Frustration among twelve commuting Pauli strings on five qubits

Each site has a spin ½ with Pauli matrices X, Y, Z, and a string is a product of these. Using the relations among its commuting terms, find the lowest eigenvalue E₀ of
  (a) H = −2X₁Z₂Y₃ − Z₁X₂Y₅ + 2Y₁Z₃Z₅ − X₁X₄X₅ − X₂Z₃X₄ + Y₃Y₄Y₅ − 2Y₁Y₂Y₃Y₅ + 2Z₁Y₂Z₄X₅ − Y₁X₂X₄Z₅ + X₁Z₂Y₄Y₅ − Y₁X₃Y₄X₅ − 2Z₂Y₃X₄X₅
  (b) H = −2Y₁X₂Y₃ + 2Z₁Y₂X₄ − X₁Z₂X₅ − Z₁X₃Z₅ − Y₁Z₄Y₅ − 3Z₂X₃Z₄ + X₂Y₄Z₅ − 3Y₃X₄X₅ − 3X₁Z₂Y₃X₄ − 3X₁Y₂Y₄Y₅ − 3X₁X₃Z₄X₅ − 2X₂Y₃Z₄Y₅
  (c) H = −Y₁Z₂Y₃ − Z₁Y₂Y₄ − X₁X₂X₅ + X₁X₃X₄ − Z₁Z₃Z₅ − X₂Z₃Z₄ + Z₂X₄Z₅ − Y₃Y₄X₅ + Z₁Y₂Y₃X₅ − X₁Z₂X₃Z₅ − Y₁X₂Z₃Y₅ + Z₁X₃Y₄Y₅
  (d) H = 4X₁X₂Y₃ − 2Y₁Z₃Z₅ − 3X₁X₄Y₅ + 2Z₂Z₃X₄ − 4X₂Z₄Z₅ + 4Y₃Y₄X₅ − 5Z₁Z₂Y₃Y₄ − 5X₁Y₂X₃X₄ − 3Z₁X₂X₃Z₅ − 3Z₁Y₂Z₄Y₅ + 5X₁Y₃Z₄Z₅ − 4Z₁Z₃X₄X₅

(a) Give each string the sign that H favours: g₁ = X₁Z₂Y₃, g₂ = Z₁X₂Y₅, g₃ = −Y₁Z₃Z₅, g₄ = X₁X₄X₅, g₅ = X₂Z₃X₄, g₆ = −Y₃Y₄Y₅, g₇ = Y₁Y₂Y₃Y₅, g₈ = −Z₁Y₂Z₄X₅, g₉ = Y₁X₂X₄Z₅, g₁₀ = −X₁Z₂Y₄Y₅, g₁₁ = Y₁X₃Y₄X₅, g₁₂ = Z₂Y₃X₄X₅. With the projectors uₖ = (1 − gₖ)/2,
  H = −17 + 4u₁ + 2u₂ + 4u₃ + 2u₄ + 2u₅ + 2u₆ + 4u₇ + 4u₈ + 2u₉ + 2u₁₀ + 2u₁₁ + 4u₁₂.

Where a product is −1, at least one factor is −1. Among the frustrated products are
  g₃g₅g₉ = (−Y₁X₂X₄Z₅)(Y₁X₂X₄Z₅) = −1, so u₃ + u₅ + u₉ ≥ 1
  g₃g₆g₁₁ = (−Y₁X₃Y₄X₅)(Y₁X₃Y₄X₅) = −1, so u₃ + u₆ + u₁₁ ≥ 1
  g₂g₄g₈g₁₀ = (Y₁X₂X₄Z₅)(−Z₁Y₂Z₄X₅)(−X₁Z₂Y₄Y₅) = (X₁Z₂Y₄Y₅)(−X₁Z₂Y₄Y₅) = −1, so u₂ + u₄ + u₈ + u₁₀ ≥ 1
With weights 2, 2 and 2 they add up to 2u₂ + 4u₃ + 2u₄ + 2u₅ + 2u₆ + 2u₈ + 2u₉ + 2u₁₀ + 2u₁₁ ≥ 6. No coefficient exceeds H's, so E₀ ≥ −17 + 6 = −11.

The strings g₁, g₂, g₃, g₄ and g₆ are independent, so some state has g₁ = g₂ = g₃ = g₄ = 1, g₆ = −1. In it
  g₅ = −g₂g₃g₄ = −1
  g₇ = g₁g₂ = 1
  g₈ = −g₁g₂g₄g₆ = 1
  g₉ = g₂g₄ = 1
  g₁₀ = g₁g₆ = −1
  g₁₁ = −g₃g₆ = 1
  g₁₂ = g₁g₄ = 1
It pays for g₅, g₆ and g₁₀, and has energy −17 + 2 + 2 + 2 = −11. The bounds meet, so E₀ = −11.

(b) Let g₁ = Y₁X₂Y₃, g₂ = −Z₁Y₂X₄, g₃ = X₁Z₂X₅, g₄ = Z₁X₃Z₅, g₅ = Y₁Z₄Y₅, g₆ = Z₂X₃Z₄, g₇ = −X₂Y₄Z₅, g₈ = Y₃X₄X₅, g₉ = X₁Z₂Y₃X₄, g₁₀ = X₁Y₂Y₄Y₅, g₁₁ = X₁X₃Z₄X₅, g₁₂ = X₂Y₃Z₄Y₅. Then
  H = −25 + 4u₁ + 4u₂ + 2u₃ + 2u₄ + 2u₅ + 6u₆ + 2u₇ + 6u₈ + 6u₉ + 6u₁₀ + 6u₁₁ + 4u₁₂.

Among the frustrated products are
  g₃g₇g₁₀ = (−X₁Y₂Y₄Y₅)(X₁Y₂Y₄Y₅) = −1, so u₃ + u₇ + u₁₀ ≥ 1
  g₄g₅g₁₁ = (−X₁X₃Z₄X₅)(X₁X₃Z₄X₅) = −1, so u₄ + u₅ + u₁₁ ≥ 1
With weights 2 and 2 they add up to 2u₃ + 2u₄ + 2u₅ + 2u₇ + 2u₁₀ + 2u₁₁ ≥ 4, so E₀ ≥ −25 + 4 = −21.

The strings g₁, g₂, g₃, g₄ and g₅ are independent, so some state has g₁ = g₂ = g₃ = g₅ = 1, g₄ = −1. In it
  g₆ = −g₃g₄g₅ = 1
  g₇ = −g₂g₃g₅ = −1
  g₈ = g₁g₂g₃ = 1
  g₉ = g₁g₂ = 1
  g₁₀ = g₂g₅ = 1
  g₁₁ = −g₄g₅ = 1
  g₁₂ = g₁g₅ = 1
It pays for g₄ and g₇, and has energy −25 + 2 + 2 = −21. The bounds meet, so E₀ = −21.

(c) Let g₁ = Y₁Z₂Y₃, g₂ = Z₁Y₂Y₄, g₃ = X₁X₂X₅, g₄ = −X₁X₃X₄, g₅ = Z₁Z₃Z₅, g₆ = X₂Z₃Z₄, g₇ = −Z₂X₄Z₅, g₈ = Y₃Y₄X₅, g₉ = −Z₁Y₂Y₃X₅, g₁₀ = X₁Z₂X₃Z₅, g₁₁ = Y₁X₂Z₃Y₅, g₁₂ = −Z₁X₃Y₄Y₅. Then
  H = −12 + 2u₁ + 2u₂ + 2u₃ + 2u₄ + 2u₅ + 2u₆ + 2u₇ + 2u₈ + 2u₉ + 2u₁₀ + 2u₁₁ + 2u₁₂.

Among the frustrated products are
  g₁g₃g₉ = (Z₁Y₂Y₃X₅)(−Z₁Y₂Y₃X₅) = −1, so u₁ + u₃ + u₉ ≥ 1
  g₁g₅g₁₀ = (−X₁Z₂X₃Z₅)(X₁Z₂X₃Z₅) = −1, so u₁ + u₅ + u₁₀ ≥ 1
  g₂g₈g₉ = (Z₁Y₂Y₃X₅)(−Z₁Y₂Y₃X₅) = −1, so u₂ + u₈ + u₉ ≥ 1
  g₃g₅g₁₁ = (−Y₁X₂Z₃Y₅)(Y₁X₂Z₃Y₅) = −1, so u₃ + u₅ + u₁₁ ≥ 1
With weights 1, 1, 1 and 1 they add up to 2u₁ + u₂ + 2u₃ + 2u₅ + u₈ + 2u₉ + u₁₀ + u₁₁ ≥ 4, so E₀ ≥ −12 + 4 = −8.

The strings g₁, g₂, g₃, g₄ and g₅ are independent, so some state has g₁ = g₂ = g₃ = g₄ = 1, g₅ = −1. In it
  g₆ = g₁g₂g₄ = 1
  g₇ = −g₁g₄g₅ = 1
  g₈ = g₁g₂g₃ = 1
  g₉ = −g₁g₃ = −1
  g₁₀ = −g₁g₅ = 1
  g₁₁ = −g₃g₅ = 1
  g₁₂ = −g₁g₂g₃g₅ = 1
It pays for g₅ and g₉, and has energy −12 + 2 + 2 = −8. The bounds meet, so E₀ = −8.

(d) Let g₁ = −X₁X₂Y₃, g₂ = Y₁Z₃Z₅, g₃ = X₁X₄Y₅, g₄ = −Z₂Z₃X₄, g₅ = X₂Z₄Z₅, g₆ = −Y₃Y₄X₅, g₇ = Z₁Z₂Y₃Y₄, g₈ = X₁Y₂X₃X₄, g₉ = Z₁X₂X₃Z₅, g₁₀ = Z₁Y₂Z₄Y₅, g₁₁ = −X₁Y₃Z₄Z₅, g₁₂ = Z₁Z₃X₄X₅. Then
  H = −44 + 8u₁ + 4u₂ + 6u₃ + 4u₄ + 8u₅ + 8u₆ + 10u₇ + 10u₈ + 6u₉ + 6u₁₀ + 10u₁₁ + 8u₁₂.

Among the frustrated products are
  g₂g₃g₁₂ = (−Z₁Z₃X₄X₅)(Z₁Z₃X₄X₅) = −1, so u₂ + u₃ + u₁₂ ≥ 1
  g₁g₃g₇g₁₀ = (−X₂Y₃X₄Y₅)(Z₁Z₂Y₃Y₄)(Z₁Y₂Z₄Y₅) = (−Z₁Y₂Z₄Y₅)(Z₁Y₂Z₄Y₅) = −1, so u₁ + u₃ + u₇ + u₁₀ ≥ 1
  g₄g₅g₁₀g₁₂ = (−Y₂Z₃Y₄Z₅)(Z₁Y₂Z₄Y₅)(Z₁Z₃X₄X₅) = (−Z₁Z₃X₄X₅)(Z₁Z₃X₄X₅) = −1, so u₄ + u₅ + u₁₀ + u₁₂ ≥ 1
  g₇g₈g₉g₁₁ = (−Y₁X₂Z₃Z₄)(Z₁X₂X₃Z₅)(−X₁Y₃Z₄Z₅) = (X₁Y₃Z₄Z₅)(−X₁Y₃Z₄Z₅) = −1, so u₇ + u₈ + u₉ + u₁₁ ≥ 1
With weights 4, 2, 4 and 6 they add up to 2u₁ + 4u₂ + 6u₃ + 4u₄ + 4u₅ + 8u₇ + 6u₈ + 6u₉ + 6u₁₀ + 6u₁₁ + 8u₁₂ ≥ 16, so E₀ ≥ −44 + 16 = −28.

The strings g₁, g₂, g₃, g₄ and g₅ are independent, so some state has g₁ = g₃ = g₄ = g₅ = 1, g₂ = −1. In it
  g₆ = g₁g₃g₅ = 1
  g₇ = −g₁g₂g₄g₅ = 1
  g₈ = g₁g₄ = 1
  g₉ = g₁g₂ = −1
  g₁₀ = g₂g₃g₄g₅ = −1
  g₁₁ = g₁g₅ = 1
  g₁₂ = −g₂g₃ = 1
It pays for g₂, g₉ and g₁₀, and has energy −44 + 4 + 6 + 6 = −28. The bounds meet, so E₀ = −28.